Hydrogen in a spherical cavity with a metal wall: local-energy bounds

In atomic units, H = −½∇² − 1/r + 0.125 − 4/(64 − r²) acts in the 3D continuum region r < 8, with ψ = 0 at r = 8. The last two terms are the potentials of the charge that the nucleus and the electron induce on the grounded wall. Bound E, the lowest level with ℓ = 2, from both sides. Levels are counted within that sector.

Bounds are rounded outwards (lower ones down, upper ones up). Gaps come from the printed numbers.

Put r = 8x and write the radial function as r² f(x). On 0 < x < 1,
  Hf = [−(x − x³)f″ − (6 − 6x²)f′ − (16 − 8x − 16x² + 16x³)f]/(128x − 128x³).
The boundary condition is f(1) = 0. If f > 0 inside, E lies between the extremes of the local energy e = Hf/f (Barta). For e to stay finite, f needs f′(0) = −(8/3)f(0) (the cusp) and f″(1) = −2f′(1).

For f = a₀ + a₁x + a₂x² + a₃x³ that means 8a₀ + 3a₁ = 0, a₀ + a₁ + a₂ + a₃ = 0 and a₁ + 3a₂ + 6a₃ = 0, so f = 9 − 24x + 22x² − 7x³ = (1 − x)(9 − 15x + 7x²). Then e = (37 − 20x − 60x² + 28x³)/(288 − 192x − 256x² + 224x³), which is least at x = 1 and greatest near x = 0.09, so −15/64 ≤ E ≤ 0.130.

Degree 5 allows:
  f = (1 − x)(12 − 20x + 18x² − 9x³ + 2x⁴) = 12 − 32x + 38x² − 27x³ + 11x⁴ − 2x⁵,
  f′ = −32 + 76x − 81x² + 44x³ − 10x⁴,
  f″ = 76 − 162x + 132x² − 40x³,
  (128x − 128x³)·Hf = 76x − 216x² + 168x³ + 180x⁴ − 524x⁵ + 492x⁶ − 208x⁷ + 32x⁸,
  e = (19 − 16x − 9x² + 43x³ − 36x⁴ + 8x⁵)/(384 − 256x − 64x² + 288x³ − 224x⁴ + 64x⁵).
Expand both polynomials in x^j(1 − x)^(5 − j):
j | numerator | denominator | ratio
0 | 19 | 384 | 0.04948
1 | 79 | 1664 | 0.04748
2 | 117 | 2752 | 0.04251
3 | 110 | 2400 | 0.04583
4 | 54 | 1056 | 0.05114
5 | 9 | 192 | 0.04688
The denominators are positive, so f has no other zero and e is a weighted mean of the ratios. Rows 2 and 4 prove 0.04251 ≤ E ≤ 0.05114. Subdivision sharpens that to 0.04585 ≤ E ≤ 0.04948, with e least near x = 0.45.

Degree 6 does better:
  f = (1 − x)(129 − 215x + 197x² − 111x³ + 38x⁴ − 6x⁵) = 129 − 344x + 412x² − 308x³ + 149x⁴ − 44x⁵ + 6x⁶,
  f′ = −344 + 824x − 924x² + 596x³ − 220x⁴ + 36x⁵,
  f″ = 824 − 1848x + 1788x² − 880x³ + 180x⁴,
  (128x − 128x³)·Hf = 768x − 1952x² + 1060x³ + 2056x⁴ − 4656x⁵ + 4664x⁶ − 2644x⁷ + 800x⁸ − 96x⁹,
  e = (192 − 104x − 135x² + 348x³ − 333x⁴ + 152x⁵ − 24x⁶)/(4128 − 2752x − 576x² + 2752x³ − 2336x⁴ + 1024x⁵ − 192x⁶).
Expand both polynomials in x^j(1 − x)^(6 − j):
j | numerator | denominator | ratio
0 | 192 | 4128 | 0.04651
1 | 1048 | 22016 | 0.04760
2 | 2225 | 47584 | 0.04676
3 | 2608 | 55488 | 0.04700
4 | 1741 | 36864 | 0.04723
5 | 622 | 13312 | 0.04672
6 | 96 | 2048 | 0.04688
Rows 0 and 1, rounded outwards, prove 0.04651 ≤ E ≤ 0.04761. Subdivision sharpens that to 0.04651 ≤ E ≤ 0.04707, with e least at x = 0.

The next level in the sector is Δ ≈ 0.326 higher. Polynomials fitted to flatten e about a numerical solution's energy, checked exactly, give:
degree | lower | upper | gap/Δ | seconds
5 | 0.0455 | 0.0482 | 0.0083 | 0.009
7 | 0.04690 | 0.04705 | 4.6e-4 | 0.01
9 | 0.0469764 | 0.0469824 | 1.8e-5 | 0.01
11 | 0.04697932 | 0.04697949 | 5.2e-7 | 0.02

At E ≈ 0.04698 the eigenfunction's series begins 1 − 2.67x + 3.19x² − 2.35x³ + 0.997x⁴ + 0.0144x⁵, and f/129 begins 1 − 2.67x + 3.19x² − 2.39x³ + 1.16x⁴ − 0.341x⁵. The printed f of degree 6 has ⟨r⟩ ≈ 5.160, against 5.161 for the eigenfunction (both uncertified). Its bounds are 0.0017 Δ apart, while its mean energy is only 2.2e-8 Δ above E (from unrounded values).

The sector's lowest level of H + g/r is concave in g, with slope ⟨1/r⟩. Local-energy bounds put it above 0.06762 at g = 0.1, above 0.02610 at g = −0.1 and below 0.04698 at g = 0. The two chords give 0.2064 ≤ ⟨1/r⟩ ≤ 0.2088.